Critical couplings of the well e^(−r) − e^(−8r), from Birman–Schwinger traces

In the continuum in three dimensions, H = −∇² − g v(r) (ħ = 1, mass ½), with v(r) = e^(−r) − e^(−8r). Bound states with ℓ = 0 appear at couplings g₁ < g₂ < …. Bound the first two from the sums Tₙ = Σⱼ gⱼ⁻ⁿ, then repeat for v multiplied by e^(−r) and for v multiplied by r.

Bounds are rounded outwards (lower ones down, upper ones up). Percentages come from the printed numbers.

At zero energy the reduced radial function obeys f″ = −g v f. Starting from f(∞) = 1, it is regular when the Jost function D(g) = f(0) vanishes. In f = Σ(−g)ⁿfₙ, with f₀ = 1, each fₙ₊₁ is v fₙ integrated twice from infinity. With D = Σ(−g)ⁿdₙ:

v f₀ = e^(−r) − e^(−8r)
f₁ = e^(−r) − e^(−8r)/64
d₁ = 1 − 1/64 = 63/64 = 0.984375
v f₁ = e^(−2r) − 65e^(−9r)/64 + e^(−16r)/64
f₂ = e^(−2r)/4 − 65e^(−9r)/5184 + e^(−16r)/16384
d₂ = 1/4 − 65/5184 + 1/16384 = 315217/1327104 ≈ 0.2375225
d₃ ≈ 0.02519588, d₄ ≈ 0.001493013, d₅ ≈ 0.00005634984

Decimals are shown rounded, and later steps use unrounded values. D is the determinant Π(1 − g/gⱼ) of a positive kernel, so T₁ = d₁, T₂ = d₁T₁ − 2d₂, and so on by Newton's identities:

T₂ = 3969/4096 − 315217/663552 = 327761/663552 ≈ 0.4939492
T₃ = 2294327/4718592 − 2206519/9437184 + 572649133/7575961600 ≈ 0.3280078
T₄ ≈ 0.3228826 − 0.1173240 + 0.02480220 − 0.005972052 ≈ 0.2243887
T₅ ≈ 0.1542310

Positivity means Tₙ^(−1/n) < g₁ < Tₙ₋₁/Tₙ. By Bonferroni's inequalities, the first zero of D cut off at order n is a lower bound for odd n and an upper one for even n. A validated node count gives 1.4534015 < g₁ < 1.4534016, and brackets give each printed bound's relative error, from the middle of that interval.

n | Tₙ^(−1/n) | Tₙ₋₁/Tₙ | zero at order n
1 | 1.01 (31%) | none | 1.01 (31%)
2 | 1.422 (2.2%) | 2.00 (38%) | 1.79 (23%)
3 | 1.4500 (0.23%) | 1.506 (3.6%) | 1.439 (0.99%)
4 | 1.45294 (0.032%) | 1.4618 (0.58%) | 1.45422 (0.056%)
5 | 1.453334 (0.0046%) | 1.4549 (0.10%) | 1.453370 (0.0022%)

Four traces also define a 2×2 Ritz problem, (T₁ − gT₂)(T₃ − gT₄) = (T₂ − gT₃)², or g² − 18.12545g + 24.29417 = 0. Its roots G₁ ≈ 1.457542 and G₂ ≈ 16.668 give g₁ ≤ 1.4576, 2.0 times closer than T₃/T₄, and g₂ ≤ 16.67. Taking G₂⁻⁴ ≈ 0.0000130 out of T₄ raises that trace's bound from 1.452946 to g₁ ≥ 1.452967, which removes 4.6% of its error. Taking G₁⁻² ≈ 0.470715 out of T₂ gives g₂ ≥ 6.56, which is 16% below the node count's g₂ ≈ 7.7799.

For v multiplied by e^(−r):
v f₀ = e^(−2r) − e^(−9r)
f₁ = e^(−2r)/4 − e^(−9r)/81
d₁ = 1/4 − 1/81 = 77/324 ≈ 0.2376543
v f₁ = e^(−4r)/4 − 85e^(−11r)/324 + e^(−18r)/81
f₂ = e^(−4r)/64 − 85e^(−11r)/39204 + e^(−18r)/26244
d₂ = 1/64 − 85/39204 + 1/26244 = 685657/50808384 ≈ 0.01349496
d₃ ≈ 0.0003342062, d₄ ≈ 4.607085×10⁻⁶
T₂ = 5929/104976 − 685657/25404192 = 749161/25404192 ≈ 0.02948966
T₃ = 5244127/748268928 − 4799599/1496537856 + 19018291159/18968617324800 ≈ 0.004803829
T₄ ≈ 0.00114165071 − 0.00039796173 + 0.00007942556 − 0.00001842834 ≈ 0.0008046862
Then g² − 75.89964g + 416.4595 = 0, so 5.9374 ≤ g₁ ≤ 5.955 and, from T₂, 27.9 ≤ g₂ ≤ 70.0.

For v multiplied by r:
v f₀ = r e^(−r) − r e^(−8r)
f₁ = (2 + r)e^(−r) − (1/256 + r/64)e^(−8r)
d₁ = 2 − 1/256 = 511/256 ≈ 1.996094
v f₁ = (2r + r²)e^(−2r) − (513r/256 + 65r²/64)e^(−9r) + (r/256 + r²/64)e^(−16r)
f₂ = (7/8 + r + r²/4)e^(−2r) − (1799/279936 + 5657r/186624 + 65r²/5184)e^(−9r) + (7/2097152 + r/32768 + r²/16384)e^(−16r)
d₂ = 7/8 − 1799/279936 + 7/2097152 ≈ 0.8685769
d₃ ≈ 0.1611412, d₄ ≈ 0.01647970
T₂ = 261121/65536 − 3983702989/2293235712 ≈ 2.247237
T₃ ≈ 4.485695 − 1.733761 + 0.4834236 ≈ 3.235358
T₄ ≈ 6.458077 − 1.951898 + 0.3216530 − 0.06591880 ≈ 4.761913
Then g² − 9.565672g + 6.027227 = 0, so 0.676952 ≤ g₁ ≤ 0.6782 and, from T₂, 3.70 ≤ g₂ ≤ 8.89.

In these two cases node counts give g₁ ≈ 5.9390 and 0.677052, and g₂ ≈ 32.970 and 4.3175, so g₂/g₁ goes from 5.35 to 5.55 and 6.38. Bargmann's 1/T₁ now falls short of g₁ by 29% and 26%, and T₂^(−1/2) by 1.9% and 1.5%.